Raising a 2-RDM bound without knowing the answer: the valence electrons of the radical [OH][Ca] with its O–Ca bond stretched to 4.80 Å

The radical CaHO (SMILES [OH][Ca]), with its O–Ca bond stretched from 1.83 to 4.80 Å. It lies along z. Bond lengths in Å: O–H 0.95. We keep 9 electrons in 9 localized ROHF/def2-SVP orbitals of the doublet, and freeze the other 20. Filled in the mean field: 1 = σ(O–H), 2 = sp(O), 3 = px(O), 4 = py(O). Half filled: 5 = s(Ca). Empty: 6 = px(Ca), 7 = py(Ca), 8 = pz(Ca), 9 = σ*(O–H).

H = Σ h_pq E_pq + ½ Σ (pq|rs)(E_pq E_rs − δ_qr E_ps), where E_pq = a_p†a_q + b_p†b_q, and a and b annihilate up and down electrons. Our bounds are for this finite model, defined by these rounded integrals, with h_pq = h_qp, (pq|rs) = (qp|rs) = (rs|pq) and all others zero. Repulsion integrals under 5 were replaced by their mean field. All energies are in millihartree.
h11 = −4874, h22 = −5080, h33 = −4684, h44 = −4684, h55 = −1093, h66 = −1029, h77 = −1029, h88 = −1239, h99 = −3677, h12 = −445, h15 = −94, h18 = −118, h19 = −986, h25 = 129, h28 = 238, h29 = −5, h36 = 124, h47 = 124, h58 = −184, h59 = −12, h89 = −40
(11|11) = 804, (11|22) = 528, (11|33) = 608, (11|44) = 608, (11|55) = 90, (11|66) = 96, (11|77) = 96, (11|88) = 120, (11|99) = 702, (22|22) = 813, (22|33) = 688, (22|44) = 688, (22|55) = 106, (22|66) = 113, (22|77) = 113, (22|88) = 150, (22|99) = 527, (33|33) = 726, (33|44) = 655, (33|55) = 99, (33|66) = 106, (33|77) = 106, (33|88) = 136, (33|99) = 566, (44|44) = 726, (44|55) = 99, (44|66) = 106, (44|77) = 106, (44|88) = 136, (44|99) = 566, (55|55) = 242, (55|66) = 228, (55|77) = 228, (55|88) = 217, (55|99) = 90, (66|66) = 243, (66|77) = 213, (66|88) = 212, (66|99) = 95, (77|77) = 243, (77|88) = 212, (77|99) = 95, (88|88) = 247, (88|99) = 120, (99|99) = 673
(12|12) = 22, (13|13) = 53, (14|14) = 53, (19|19) = 181, (23|23) = 114, (24|24) = 114, (28|28) = 5, (29|29) = 47, (34|34) = 36, (39|39) = 28, (49|49) = 28, (56|56) = 52, (57|57) = 52, (58|58) = 41, (67|67) = 15, (68|68) = 17, (78|78) = 17
(11|12) = 46, (11|15) = 20, (11|18) = 23, (11|19) = 82, (11|25) = −14, (11|28) = −26, (11|29) = 67, (11|36) = −16, (11|47) = −16, (11|58) = 19, (11|89) = 5, (22|15) = 12, (22|18) = 15, (22|19) = 163, (22|25) = −25, (22|28) = −48, (22|29) = −66, (22|36) = −18, (22|47) = −18, (22|58) = 27, (22|59) = 7, (22|89) = 12, (33|12) = 44, (33|15) = 13, (33|18) = 16, (33|19) = 163, (33|25) = −19, (33|28) = −37, (33|29) = 5, (33|36) = −20, (33|47) = −18, (33|58) = 23, (33|89) = 8, (44|12) = 44, (44|15) = 13, (44|18) = 16, (44|19) = 163, (44|25) = −19, (44|28) = −37, (44|29) = 5, (44|36) = −18, (44|47) = −20, (44|58) = 23, (44|89) = 8, (55|19) = 7, (55|29) = −5, (55|58) = −19, (66|19) = 7, (66|28) = 5, (66|29) = −6, (77|19) = 7, (77|28) = 5, (77|29) = −6, (88|18) = −6, (88|19) = 13, (88|28) = 6, (88|29) = −10, (88|58) = 15, (99|12) = 27, (99|15) = 17, (99|18) = 20, (99|19) = 56, (99|25) = −15, (99|28) = −27, (99|29) = 50, (99|36) = −15, (99|47) = −15, (99|58) = 19, (99|89) = 5
(12|19) = 33, (12|29) = 22, (13|23) = 46, (13|39) = 29, (14|24) = 46, (14|49) = 29, (19|25) = −5, (19|28) = −12, (19|29) = −13, (19|36) = −6, (19|47) = −6, (19|59) = 6, (19|89) = 8, (23|38) = −5, (23|39) = 22, (24|48) = −5, (24|49) = 22, (28|29) = 5, (56|68) = 8, (57|78) = 8

We want a good lower bound on the energy E of the lowest doublet, and will compare with a trial state only at the end. The variational 2-RDM (two-electron reduced density matrix) lower bound, or bootstrap, is a semidefinite program. Its unknowns are the one- and two-body moments (expectation values), and it minimizes ⟨H⟩ under conditions that the true state meets. The moments that it finds, the minimizer, need not be those of any state. They can be taken real, and averaged over spin rotations and the changes of orbitals' signs that leave H unchanged. For an open shell, averaging over rotations makes the program smaller but the bound weaker. We start with the sum rules ⟨N⟩ = 9, ⟨E_pq N⟩ = 9⟨E_pq⟩ and ⟨S²⟩ = ¾, and with ⟨O†O⟩ ≥ 0 for every O that removes two electrons (the P condition), adds two (Q) or moves one (G). At each step we try further conditions, going on to larger ones, up to a limit, if none gains much. We shortlist them by their results, and from that list keep the cheapest that gains at least half as much as the best.

For orbital 1, say, α1 = a1†a1, β1 = b1†b1, α1′ = 1 − α1, n1 = E11, m1 = 2 − n1, q1 = n1 − 1, S1 is its spin, and s1 projects on single occupation. Numbers are computed in floating point unless they are called proved. Proved bounds are rounded outwards. Unproved energies and gains can be off by 1 in their last digit, as we round them so that they add up. Working uses the printed numbers, an expectation value given without working uses the unrounded moments, and a 0 may be a small number rounded.

Step 1. P, Q and G give −21670.058. We show a few of the moments, rounded, in units of 10⁻⁴.
moment | meaning | minimizer
q5 | excess electrons in s(Ca) | 6528
m3 | holes in px(O) | 4569
m4 | holes in py(O) | 4569
m3q5 | holes in px(O) times excess electrons in s(Ca) | 3047
m4q5 | holes in py(O) times excess electrons in s(Ca) | 3047
q5n6 | excess electrons in s(Ca) times electrons in px(Ca) | −674
S5·S8 | spin correlation of s(Ca) and pz(Ca) | −675
S3·S5 | spin correlation of px(O) and s(Ca) | 271
S4·S5 | spin correlation of py(O) and s(Ca) | 271
E85 | an electron from s(Ca) to pz(Ca) | 3253
E65² | a pair from s(Ca) to px(Ca) | −3063
E75² | a pair from s(Ca) to py(Ca) | −3063

Erdahl's T1 condition is ⟨O†O + OO†⟩ ≥ 0 for any sum O of products of three annihilators. The three-body terms cancel. T2 is like T1, but for products of a creator followed by two annihilators. The negative eigenvalues of the whole T1 matrix, over spin orbitals, add up to −2460 in those units, with most weight on products of the orbitals 356 (10%), 457 (10%), 556 (9%) and 557 (9%). Those of T2 add up to −10416, led by 6†36 (5%), 7†47 (5%), 6†47 (3%) and 7†36 (3%).

To find the numbered tests, we scan thousands of simple inequalities at the minimizer, and pick a few that it breaks, favouring short ones with a large estimated gain.

(1) X = α5 + β5 + α6 + α7 + β8 − 1 takes integer values, so X(X − 1) ≥ 0.
⟨½X(X − 1)⟩ = ⟨1 − α5 − β5 − α6 − α7 − β8 + α5β5 + α5α6 + β5α6 + α5α7 + β5α7 + α5β8 + β5β8 + α6α7 + α6β8 + α7β8⟩ = 10000 − 8264 − 8264 − 342 − 342 − 630 + 7125 + 3 + 2 + 3 + 2 + 461 + 11 + 0 + 3 + 3 = −229, which is impossible.

(2) While px(Ca) holds one electron, the other orbitals have spin 0 or 1, to make ½ in all. Then S6·S = ½(S² + S6² − (S − S6)²) is ¾ or −¼. So S6·S ≥ −¼ s6.
⟨S6·S⟩ = ⟨¾ s6 + S1·S6 + S2·S6 + S3·S6 + S4·S6 + S5·S6 + S6·S7 + S6·S8 + S6·S9⟩ = ¾(25) + 3 + (−1) + (−210) + 24 + 2 + 0 + 1 + (−3) ≈ −165
⟨¼ s6 + S6·S⟩ = ¼(25) + (−165) ≈ −159, which is impossible.

(3) The spin of px(O) can couple to px(Ca) only while that holds one electron, and S3·S6 is −¾ in a singlet and ¼ in a triplet. So S3·S6 ≥ −¾ s6.
⟨¾ s6 + S3·S6⟩ = ¾(25) + (−210) ≈ −191, which is impossible.

T2′ extends T2 by letting each of its two squares add its own single annihilators, on any of the same orbitals, to O. Braces limit O to some orbitals. Three sets in braces give the orbitals for each of O's three factors. We can ask that a few orbitals have a positive reduced density matrix, with only the electron numbers and spins that the other orbitals can complete. Its higher moments are new unknowns, shared with any other condition on those orbitals.
A condition's cost is its number of Lagrange multipliers: one for an equation or inequality, and r(r + 1)/2 for each spin block with r rows, which makes 10044 for P, Q and G. Its least eigenvalue is that of its matrix at the current minimizer, in the moments' units, with a row for each distinct product of operators. Its gain is the rise in the bound when we add it and solve again. A density matrix has a row for each allowed state. Higher moments are chosen to make the least eigenvalue as large as possible, even where kept conditions share them.
To search for good orbitals for a type of condition, we estimate the gains of many choices, solve with up to three of the most promising, and list the best. Other candidates may just take the orbitals of a numbered test. In all we solve with 11 conditions, and list 10.
condition | cost | least eigenvalue | gain
(2) alone | 1 | – | 0.026
(1) alone | 1 | – | 2.257
(2) for every choice of orbitals | 9 | – | 0.091
(3) for every choice of orbitals | 72 | – | 0.070
T2 on {6,7}†{3,4}{6,7} | 172 | −162 | 0.130
T1 on {5,6,7,8} | 220 | −109 | 1.189
density matrices of {1,2,9}, {3,4,6} and {3,6,7} | 315 | −8.3 | 0.464
T2′ on {6,7}†{3,4}{6,7} | 336 | −163 | 0.132
T2 on {1,2,9} | 423 | −11 | 0.214
density matrix of {5,6,7,8} | 945 | −3.3 | 2.369
We keep (1) alone, and the bound rises to −21667.801.

Step 2. From here on we mostly pick moments that have changed a lot, or that a test below depends on.
moment | meaning | last minimizer | minimizer
n7 | electrons in py(Ca) | 685 | 623
q5 | excess electrons in s(Ca) | 6528 | 7341
s5 | s(Ca) singly occupied | 2278 | 1262
S4·S7 | spin correlation of py(O) and py(Ca) | −210 | −194
E91 | an electron from σ(O–H) to σ*(O–H) | 1718 | 1889

The negative eigenvalues of T1 add up to −2007, led by 356 (13%), 457 (13%), 159 (9%) and 357 (7%). Those of T2 add up to −9610, led by 6†36 (5%), 7†47 (5%), 5†35 (3%) and 5†45 (3%).

(4) X = α4′ + β7 − α7 takes integer values, so X(X − 1) ≥ 0.
⟨½X(X − 1)⟩ = ⟨α7 − α4′α7 + α4′β7 − α7β7⟩ = 312 − 199 + 70 − 300 = −117, which is impossible.

We solve with 25 conditions, and list 12. From a long list like this one we also drop some at random, but never the best of all.
condition | cost | least eigenvalue | gain
density matrix of {4,7} | 15 | −30 | 0.030
(4) for every choice of orbitals | 72 | – | 0.069
T2′ on {6,7}†{3,4}{6,7} | 336 | −145 | 0.105
T2 on {1,2,9} | 423 | −4.2 | 0.095
T2′ on {6,7}†{3,6,7}{4,6,7} | 744 | −145 | 0.106
density matrix of {1,2,4,9} | 945 | −0.26 | 0.436
density matrix of {5,6,7,8} | 945 | −0.19 | 0.112
T1 on {1,9}{3,4,9}{1,2,5,8,9} | 1099 | −14 | 0.332
T2 on {1,2,4,9} | 2380 | −6.7 | 0.159
T2 on {5,6,7,8}†{3,4}{5,6,7,8} | 2608 | −145 | 0.103
T1 on {1,2,3,4,8,9} | 2695 | −11 | 0.620
T1 on {1,2,3,4,7,8,9} | 6958 | −22 | 0.636
The last addition has cut the gain of the density matrix of {5,6,7,8} from 2.369 to 0.112. We keep the density matrix of {1,2,4,9}, and the bound rises to −21667.365.

Step 3.
moment | meaning | last minimizer | minimizer
m3 | holes in px(O) | 4901 | 7995
m4 | holes in py(O) | 4901 | 1821
S3·S5 | spin correlation of px(O) and s(Ca) | 204 | 245
S3·S6 | spin correlation of px(O) and px(Ca) | −194 | −273
E74 | an electron from py(O) to py(Ca) | −325 | −396

The negative eigenvalues of T1 add up to −1890, led by 356 (15%), 159 (11%), 139 (8%) and 357 (8%). Those of T2 add up to −9619, led by 6†36 (7%), 5†35 (4%), 7†36 (3%) and 7†47 (3%).

(5) Let T = S3 + S6 + S7, the spin of px(O), px(Ca) and py(Ca), and X = s3 − s6 − s7. If just 3 is singly occupied, X = 1 and a spin is left over, so T² ≥ ¾. Otherwise X ≤ 0. So T² ≥ ¾X.
⟨T² − ¾X⟩ = ⟨(3/2) s6 + (3/2) s7 + 2 S3·S6 + 2 S3·S7 + 2 S6·S7⟩ = (3/2)(26) + (3/2)(28) + 2(−273) + 2(23) + 2(0) = −419, which is impossible.

(6) Let T = S5 + S8, the spin of s(Ca) and pz(Ca), and R = S − T. They must couple to spin ½, so T·S = ½(S² + T² − R²) is 0 if T² = 0, and otherwise has these ranges: T² = ¾, −¼ to ¾; T² = 2, −½ to 1. So T² − T·S ≥ 0.
⟨T·R⟩ = ⟨S1·S5 + S2·S5 + S3·S5 + S4·S5 + S5·S6 + S5·S7 + S5·S9 + S1·S8 + S2·S8 + S3·S8 + S4·S8 + S6·S8 + S7·S8 + S8·S9⟩ = 0 + (−3) + 245 + 125 + 2 + 2 + (−3) + (−4) + (−18) + (−28) + (−4) + 0 + 0 + (−1) = 313
With T·S = T² + T·R, ⟨T² − T·S⟩ = ⟨−T·R⟩ = −313, which is impossible.

We solve with 8 conditions, and list 7.
condition | cost | least eigenvalue | gain
(5) alone | 1 | – | 0.026
(6) for every choice of orbitals | 36 | – | 0.060
density matrix of {3,6,7} | 105 | −11 | 0.075
T1 on {1,2,3,4,7,8,9} | 6958 | −31 | 0.450
T2′ on {5,6,7,8}†{3,5,6,7}{4,5,6,8} | 9128 | −204 | 0.132
T2 on {6,7,8}†{3,6,7,9}{1,2,4,5,6,7} | 10794 | −171 | 0.146
T1 on {1,2,5,7}{5,6,8,9}{3,4,5,6,7,8,9} | 11923 | −100 | 0.240
We keep T1 on {1,2,3,4,7,8,9}, and the bound rises to −21666.915.

Step 4.
moment | meaning | last minimizer | minimizer
m3 | holes in px(O) | 7995 | 6971
m4 | holes in py(O) | 1821 | 2902
m3m4 | holes in px(O) times holes in py(O) | 22 | 17
q5n9 | excess electrons in s(Ca) times electrons in σ*(O–H) | 5 | −40
E91 | an electron from σ(O–H) to σ*(O–H) | 1892 | 1908

The negative eigenvalues of T1 add up to −1325, led by 159 (19%), 356 (14%), 457 (9%) and 358 (8%).

(7) X = α3′ + β4′ + β6 − α6 takes integer values, so X(X − 1) ≥ 0.
⟨½X(X − 1)⟩ = ⟨α6 + α3′β4′ − α3′α6 + α3′β6 − β4′α6 + β4′β6 − α6β6⟩ = 312 + 4 − 205 + 57 − 32 + 24 − 301 = −141, which is impossible.

(8) This tests a diagonal element of T1 on σ(O–H), s(Ca) and σ*(O–H), with u = a1a5a9, writing (u,v) for ⟨u†v + vu†⟩.
(u,u) = ⟨α1α5α9 + α1′α5′α9′⟩ = ⟨α1′ − α1′α5 − α1′α9 + α5α9⟩ = 197 − 128 − 186 + 95 = −22, which is impossible.

Doublet or quartet limits O to that spin.
condition | cost | least eigenvalue | gain
(8) alone | 1 | – | 0.012
T1 on {1}{5}{9} | 4 | −22 | 0.012
density matrix of {3,4,6} | 105 | −8.8 | 0.033
density matrices of {1,5,8,9} and {3,4,6,7} | 1890 | −2.3 | 0.382
quartet T1 | 3570 | −34 | 0.065
T1 on {5,8,9}{1,2,6,7,9}{3,4,5,6,7,8} | 10641 | −98 | 0.122
T1 on {1,2,5,7}{5,6,8,9}{3,4,5,6,7,8,9} | 11923 | −63 | 0.067
We keep the density matrices of {1,5,8,9} and {3,4,6,7}, and the bound rises to −21666.533.

Step 5.
moment | meaning | last minimizer | minimizer
S3·S5 | spin correlation of px(O) and s(Ca) | 211 | −54
S3·S6 | spin correlation of px(O) and px(Ca) | −222 | −8
S4·S7 | spin correlation of py(O) and py(Ca) | −131 | −12
E85 | an electron from s(Ca) to pz(Ca) | 3633 | 3651
E91 | an electron from σ(O–H) to σ*(O–H) | 1908 | 1913

The negative eigenvalues of T1 add up to −202, led by 139 (34%), 149 (19%), 169 (10%) and 179 (4%). Those of T2 add up to −1802, led by 5†45 (4%), 6†36 (4%), 1†13 (4%) and 7†47 (3%).

We solve with 10 conditions, and list 7.
condition | cost | least eigenvalue | gain
density matrix of {1,3,4,9} | 945 | −0.15 | 0.876
T2 on {1,2,3,9} | 2380 | −6.1 | 0.042
quartet T1 | 3570 | −12 | 0.017
T1 on {1,2,5,9}{1,3,4,8,9}{2,3,4,5,6,8,9} | 10917 | −17 | 0.057
T2 on {1,2,3,4,8,9} | 27531 | −11 | 0.400
T2 on {1,2,3,4,6,8,9}†{1,3,4,9}{1,2,3,4,8} | 28504 | −8.2 | 0.340
all of T1 | 32490 | −17 | 0.081
We keep the density matrix of {1,3,4,9}, and the bound rises to −21665.657.

We stop here, at our limit of five steps.

How much is still missing? The bound has risen by 4.401, while the sum of T2's negative eigenvalues, in units of 10⁻³, has gone from −1042 to −188. But that sum can't see what T2 itself misses, so a small one doesn't mean a small gap. To know, we need an upper bound.
A configuration lists the number of electrons in each orbital. The upper bound comes from a trial state, here an equal mixture of the two degenerate lowest doublet eigenvectors, at −21664.311. Its main configurations, with their weights rounded down, are 222120000 39.5%, 221220000 39.5%, 222110010 5.0%, 221210010 5.0%, 221202000 1.4%, 222100200 1.4%. So the gap was 5.747 and is now 1.346, with 77% of it closed.

These five additions cost 10739. Leaving out each addition in turn would lose 0.376, 0.405, 0.145, 0.636 and 0.876. For comparison, P, Q and G would leave 3.376 with all of T1 at a cost of 32490, or 2.703 with all of T2′ at a cost of 332028.

For the member of the multiplet with Sz = S, which S₊ annihilates, instead of the average over rotations, P, Q and G alone would cost 29151 and leave an energy gap of 1.871.

For the conditions that we kept, the Lagrange multipliers write H as a constant plus terms with nonnegative expectation values (a sum-of-squares certificate, too long to print). Rounding them and the trial state, checking in exact arithmetic and rounding the result outwards proves −21665.658 ≤ E ≤ −21664.311.
Evaluating the certificate in the trial state shows where the remaining gap is, rounded so as to add up: 0.075 in P, 0.155 in Q, 0.404 in G, 0.291 in (1), 0.084 in the density matrix of {1,2,4,9}, 0.134 in T1 on {1,2,3,4,7,8,9}, 0.107 in the density matrices of {1,5,8,9} and {3,4,6,7} and 0.096 in the density matrix of {1,3,4,9}.